The Neumann gap of an octomino

A · · ·
B C D ·
E F G H

With ∂ψ/∂n = 0 on the boundary of these 8 unit squares, the continuum −∇² has λ₁ = 0. Bound λ₂. Does the Payne–Weinberger bound for convex regions survive?

Bounds are rounded outwards (lower ones down, upper ones up). Widths come from the printed bounds.

Let m be the mean of ψ on a square. Over adjacent pairs, Σ(m − m′)² ≤ ∫|∇ψ|², and the variance within the squares is at most ∫|∇ψ|²/π². Adding the variances between and within them gives 1/λ₂ ≤ 1/a + 1/π², where a is the gap of the squares' graph Laplacian.

Dropping EF and FG leaves a tree. Join every pair of squares by its path. By Cauchy–Schwarz, 8/a is at most the largest total length of the paths through one link.

link | smaller side | sizes | each side's summed distances to it | total length
CD | DGH | 3, 5 | 3, 6 | 3×5 + 5×3 + 3×6 = 48
BC | ABE | 3, 5 | 2, 7 | 3×5 + 5×2 + 3×7 = 46
DG | GH | 2, 6 | 1, 11 | 2×6 + 6×1 + 2×11 = 40
GH | H | 1, 7 | 0, 17 | 7 + 17 = 24
AB | A | 1, 7 | 0, 13 | 7 + 13 = 20
BE | E | 1, 7 | 0, 13 | 7 + 13 = 20
CF | F | 1, 7 | 0, 11 | 7 + 11 = 18

So a ≥ 1/6 and λ₂ ≥ 0.163. The full Laplacian has the diagonal (1, 3, 3, 2, 2, 3, 3, 1). With 0.459 taken off it, the pivots are 0.541, 0.693, 1.10, 0.630, −4.55, 4.22, 1.85, 0.00060. Only E's is negative, so a > 0.459 and λ₂ ≥ 0.438. From above, try a bilinear ψ with these corner values:

−20 −21   ·   ·   ·
−17 −12   4   9   ·
−11  −6   5  15  23
 −9  −4   6  18  22

Summed from A to H, ∫|∇ψ|² = (276 + 366 + 1192 + 436 + 174 + 676 + 754 + 238)/6 = 2056/3, ∫ψ² = (11154 + 4944 + 772 + 2662 + 2112 + 340 + 4732 + 13804)/36 = 10130/9 and ∫ψ = 1/4. Without its mean, ψ gives λ₂ ≤ 0.609. On triangles of diameter h, Crouzeix–Raviart elements with Liu's correction, and conforming linear ones, give these lower and upper bounds:

h | edges | lower | upper | width/upper | time
1 | 55 | 0.500 | 0.604 | 17% | 6 ms
1/2 | 206 | 0.527 | 0.565 | 6.7% | 10 ms
1/4 | 796 | 0.537 | 0.552 | 2.7% | 20 ms
1/8 | 3128 | 0.5418 | 0.5469 | 0.93% | 0.1 s (also bounding λ₃ to λ₆)

The farthest corners are 4 apart across and 3 in height. For a convex region, Payne and Weinberger would give λ₂ ≥ π²/25 ≥ 0.394. Here it happens to hold, since λ₂ ≥ 0.5418.